Rydberg blockade on a 10-site fragment of the face-centred cubic lattice, at detuning Δ = 0

Among 10 atoms, the blockaded pairs are 1–3, 1–4, 1–5, 2–4, 2–8, 3–5, 3–7, 3–9, 4–5, 4–8, 6–7, 6–8, 6–10, 7–9, 7–10, 8–10. No such pair may be doubly excited. In units of half the Rabi frequency, H = −Σ σˣᵢ − Δk on the allowed configurations, where k counts excited atoms and Δ = 0. Bound the lowest energy E₀.

Bounds, including those on Hψ/ψ, ⟨k⟩ and the cliques' levels, are rounded outwards (lower ones down, upper ones up). Widths come from the printed bounds.

Keeping the blockade only inside the cliques {1,3,5}, {2,4,8}, {6,7,10}, {9} enlarges the space, which can only lower the energy. Each clique is then a superatom whose drive grows as √size, with lowest level −√3 > −1.733 and −√1 = −1, so E₀ ≥ −3×1.733 − 1 = −6.199.

Off-diagonal elements are ≤ 0, so E₀ ≥ min Hψ/ψ for any ψ > 0 (Barta). The N(k) configurations with k excitations leave at most F(k) atoms free to be excited. Take ψ = 0.63ᵏ. Then Hψ/ψ (last column) is lowest for an excited set that leaves the most free:
k | N | such a set | its free atoms | F | −k/0.63 − 0.63F ≥
0 | 1 | {} | {1…10} | 10 | −6.3
1 | 10 | {2} | {1,3,5,6,7,9,10} | 7 | −6
2 | 29 | {1,2} | {6,7,9,10} | 4 | −5.7
3 | 24 | {1,2,9} | {6,10} | 2 | −6.03
4 | 4 | {1,2,6,9} | {} | 0 | −6.35
So this ψ gives E₀ ≥ −6.35. From above, ψ = 0.55ᵏ weights the rows by N×0.3025ᵏ ≈ 1, 3.03, 2.65, 0.664, 0.0335. The unrounded weights give ⟨k⟩ ≥ 1.417, so E₀ ≤ −(2/0.55)⟨k⟩ ≤ −5.15.

Now let ψ be any function of k. Barta gives E₀ ≥ −5.93 if every ratio r(k) = ψ(k+1)/ψ(k) has F(k)r(k) ≤ 5.93 − k/r(k−1). Rounding each down:
  r(0) = 5.93/10 → 0.593
  r(1) = (5.93 − 1/0.593)/7 → 0.606
  r(2) = (5.93 − 2/0.606)/4 → 0.657
  r(3) = (5.93 − 3/0.657)/2 → 0.681
and finally 5.93 − 4/0.681 ≈ 0.056 ≥ 0. This is a tridiagonal eigenproblem with squared off-diagonals (k+1)F(k) = 10, 14, 12, 8. Rayleigh's upper bound replaces F(k) by its mean (k+1)N(k+1)/N(k), giving 10, 2²×29/10 ≈ 11.6, 3²×24/29 ≈ 7.45, 4²×4/24 ≈ 2.67.

Or each excited atom brings its own factor:
atoms | neighbours | factor | true occupation ≈
2, 9 | 2: {4,8} | 0.75 | 0.34
1, 5, 6, 10 | 1: {3,4,5} | 0.62 | 0.19
3, 4, 7, 8 | 3: {1,5,7,9} | 0.47 | 0.06
Of the 68 configurations, none is worse than the first of these three:
  {1,2,6,9} excited, none free: −2/0.62 − 2/0.75 ≥ −5.893
  {3,4,6} excited, none free: −2/0.47 − 1/0.62 ≥ −5.869
  none excited, all free: −4×0.62 − 2×0.75 − 4×0.47 ≥ −5.860
So E₀ ≥ −5.893, against −6.35 with one factor.

Barta's and Rayleigh's bounds, each optimized separately, with parameters counted after symmetry and widths relative to the 5.3182 that driving provably gains:
  ψ(k), from the two tridiagonal eigenvalues (4 parameters): [−5.9258, −5.1752], 14%
  a factor per excited atom (3 parameters): [−5.8709, −5.3080], 11%
  × a function of k (6 parameters): [−5.5212, −5.3125], 3.9%
  × a factor per free atom (8 parameters): [−5.3405, −5.3178], 0.43%
  × second-neighbour pair factors (9 parameters): [−5.3400, −5.3179], 0.42%
  eigenvector (all 68 configurations): [−5.3183, −5.3182]

Eigenvectors also give E₀ ≥ −4.9277 at Δ = −0.25 and −5.7568 at 0.25. By concavity in Δ, the ground state's ⟨k⟩ lies between 4(5.3182 − 4.9277) = 1.562 and 4(5.7568 − 5.3182) = 1.7544.